Two qubits with YY coupling, and one mode with anisotropic coupling

With Pauli matrices X, Y, Z and an untruncated oscillator a, in units of a's quantum,
H = 1.5Z₁ + 3Z₂ + Y₁Y₂ + a†a + [(X₁ − 0.5iY₁)a† + h.c.].
Bound the ground energy E from below, by sums of squares and by constraints on the ground state's moments.

Bounds are rounded outwards (lower ones down, upper ones up). Gaps and percentages come from the printed numbers, unless stated otherwise.

H is real and commutes with Z₁Z₂(−1)^(a†a). A Ritz state with up to 10 quanta gives E ≤ −4.73794155, which is S ≈ 0.128 below the uncoupled level at −4.610. Dropping the square A†A with A = X₁ − 0.5iY₁ + a leaves −1.25 + 0.5Z₁ + 3Z₂ + Y₁Y₂, so E ≥ −4.8901, a gap of 1.2 S.

Any other squares A†A may be dropped too, if what remains acts on the qubits alone. Letting A combine a, a† and qubit operators of the same symmetry gives −4.7483, closing 93% of that gap. Further terms in A, the best pair first, with the runners-up in brackets:
Z₁Z₂a and Z₁Z₂a†: −4.7420, 97% closed (in their place, the pair with Z₁a would reach about −4.7421 and that with X₁X₂a −4.7468).

Pruned and rounded, such a certificate is H = R + Σ Qᵢⱼvᵢ†vⱼ, with Q positive semidefinite and given by its lower triangle:
v = (X₁, iY₁, iY₁Z₂, Z₁X₂, iZ₁Y₂, a, a†),
Q = [1.11; −0.762, 0.542; −0.003, 0.003, 0.002; −0.161, 0.066, −0.002, 0.508; 0.366, −0.208, 0.001, −0.529, 0.592; 0.89, −0.589, −0.001, 0.072, 0.093, 0.953; 0.11, −0.089, −0.001, −0.072, 0.093, 0, 0.047].
Expanding reproduces H's terms with oscillators, here up to adjoints:
X₁a: 0.89 + 0.11 = 1
iY₁a: 0.589 − 0.089 = 0.5
a†a: 0.953 + 0.047 = 1
iY₁Z₂a: 0.001 − 0.001 = 0
Z₁X₂a: 0.072 − 0.072 = 0
iZ₁Y₂a: −0.093 + 0.093 = 0
What remains is R = −2.801 − 0.024Z₁ + 1.936Z₂ − 0.134X₁X₂ + 0.268Y₁Y₂ − 0.006Z₁Z₂, whose lowest eigenvalue gives E ≥ −4.761. This short version closes 85% of the first gap.

Allowing every A that is linear in the oscillator is the same as minimizing ⟨H⟩ over moments of degree 2 with all ⟨A†A⟩ ≥ 0, and gives −4.7416. An eigenstate also has ⟨[H, O]⟩ = 0, which that optimum violates. Of the most violated cases, these four gain most, with shares from unrounded bounds:
[H, X₂a] = −X₁X₂ + 0.5iY₁X₂ − X₂a + 6iY₂a − 2iY₁Z₂a has the mean 0.023. Imposed alone, it closes 4.3% of what is left.
[H, Z₁X₂a] = 0.5X₁X₂ − iY₁X₂ − Z₁X₂a + 6iZ₁Y₂a − X₁X₂a² + X₁X₂a†a − 2i(Y₁X₂a² + Y₁X₂a†a) has the mean 0.024. Imposed alone, it closes 3.6% of what is left.
[H, Z₂a²] = −2X₁Z₂a + iY₁Z₂a − 2Z₂a² + 2iY₁X₂a² has the mean −0.023. Imposed alone, it closes 2.7% of what is left.
[H, X₁Z₂a] = −Z₂ − 0.5Z₁Z₂ − X₁Z₂a + 3iY₁Z₂a + Z₁Z₂a² − Z₁Z₂a†a has the mean −0.0087. Imposed alone, it closes 1.5% of what is left.
A ground state has ⟨O†[H, O]⟩ ≥ 0 as well, since O cannot lower its energy. One case limits the fourth moment:
O = a²: ⟨2X₁a†²a − iY₁a†²a + 2a†²a²⟩ ≤ 0.

In the table O runs over the products whose commutator fits the degree, and ⟨Oᵢ†[H, Oⱼ]⟩ is a positive matrix.
constraints | moments | lower bound | gap/S | time
degree 2: squares | 27 | −4.7416 | 0.029 | 10 ms
and [H, O] | 27 | −4.73868 | 0.0058 | 20 ms
and O†[H, O] | 27 | −4.7379434 | 1.4e-5 | 40 ms
degree 4: squares alone | 65 | −4.7416 | 0.029 | 40 ms
and O†[H, O] for O = a² | 65 | −4.738031 | 7.0e-4 | 30 ms
and [H, O] | 65 | −4.737965 | 1.8e-4 | 30 ms
and O†[H, O] | 65 | −4.73794211* | 4.4e-6 | 0.1 s
*Proved, but the solver was too inaccurate to tell whether these constraints give more.
Squares of degree 4 alone gain nothing, as their quartic terms cannot cancel. The solver's residuals are bounded with the ground state's ‖aᵏψ‖ ≤ 1.5ᵏ, which follows from taking those powers for O. Maximizing ⟨H⟩ under the last row's constraints gives E ≤ −4.7379408 with no trial state.

With ⟨H⟩ held below the Ritz bound, the sixth row encloses these moments of the equal mixture of ground states:
moment | first row's optimum (uncertified) | proved
⟨Z₁⟩ | −0.849 | [−0.8546, −0.8542]
⟨Z₂⟩ | −0.980 | [−0.9794, −0.9793]
⟨Y₁Y₂⟩ | −0.198 | [−0.1997, −0.1995]
⟨X₁a⟩ | −0.367 | [−0.3468, −0.3461]
⟨iY₁a⟩ | 0.165 | [0.1571, 0.1574]
⟨a²⟩ | 0.449 | [0.4248, 0.4254]
⟨a†a⟩ | 0.237 | [0.2165, 0.2173]